A Delsarte–Yudin test of the harmonic frame {0, 1, 3, 8, 12, 18} modulo 31 as a ground state of 1/(r² + 2) on ℂP⁵

N = 31 pure states of a system with 6 levels act as classical particles. Unit vectors x and y have the distance r = √(1 − |⟨x,y⟩|²). The energy E sums 1/(r² + 2) over all 465 pairs, and E₀ is its minimum. The candidate is the states with amplitudes ω^(ja)/√6, where ω = exp(2πi/31), a runs over 0, 1, 3, 8, 12, 18, and j = 0, …, 30.

Bounds are rounded outwards (lower ones down, upper ones up).

Among the a, the differences 1, 2, …, 15 modulo 31 occur 1, 1, 1, 1, 1, 1, 1, 1, 1, 1, 1, 1, 1, 1, 1 times. So |Σ ω^(ja)|² = 5, 5, 5, 5, 5, 5, 5, 5, 5, 5, 5, 5, 5, 5, 5 for j = 1, …, 15, and dividing by 36 gives the squared overlaps.

With t = |⟨x,y⟩|², a pair has f(t) = 1/(3 − t). The zonal polynomials of ℂP⁵ are P₁ = (6t − 1)/5, P₂ = (28t² − 14t + 1)/15, P₃ = (120t³ − 108t² + 24t − 1)/35, … Decimals are calculated from unrounded values, and then rounded.
t | partners n | f | P₁ | P₂ | P₃
5/36 | 30 | 36/103 | −1/30 | −131/4860 | 1111/68040
So E/N = ½ Σ n f = 540/103. The candidate's structure factors S_k = 1 + Σ n P_k are S₁ = 0, S₂ = 31/162, S₃ = 3379/2268, so it's a 1-design. Any configuration's S_k are sums of squares, and for h = Σ c_k P_k,
2E/N = 31c₀ − h(1) + Σ n (f − h) + Σ_(k≥1) c_k S_k.
A bound needs h ≤ f and c₁, c₂, … ≥ 0.

Equality needs h to touch f at the candidate's value of t, tangentially. That takes degree 1, which the design's strength covers. At t = 5/36, f = 36/103 and f′ = 1296/10609, so the tangent is h = 3744/10609 + (1080/10609) P₁. The slack f − h = (1296/10609)(t − 5/36)²/(3 − t) is nonnegative on [0, 1).

Hence E₀/N ≥ (31c₀ − h(1))/2 = (31 × 3744/10609 − 4824/10609)/2. Both slack sums vanish exactly on the candidate, so it is a ground state, and 5.2427184 ≤ E₀/N ≤ 5.2427185. Newton's products have no negative coefficient on P₁, P₂, …, so the proof works for every f with nonnegative derivatives: the candidate is universally optimal in Cohn and Kumar's sense.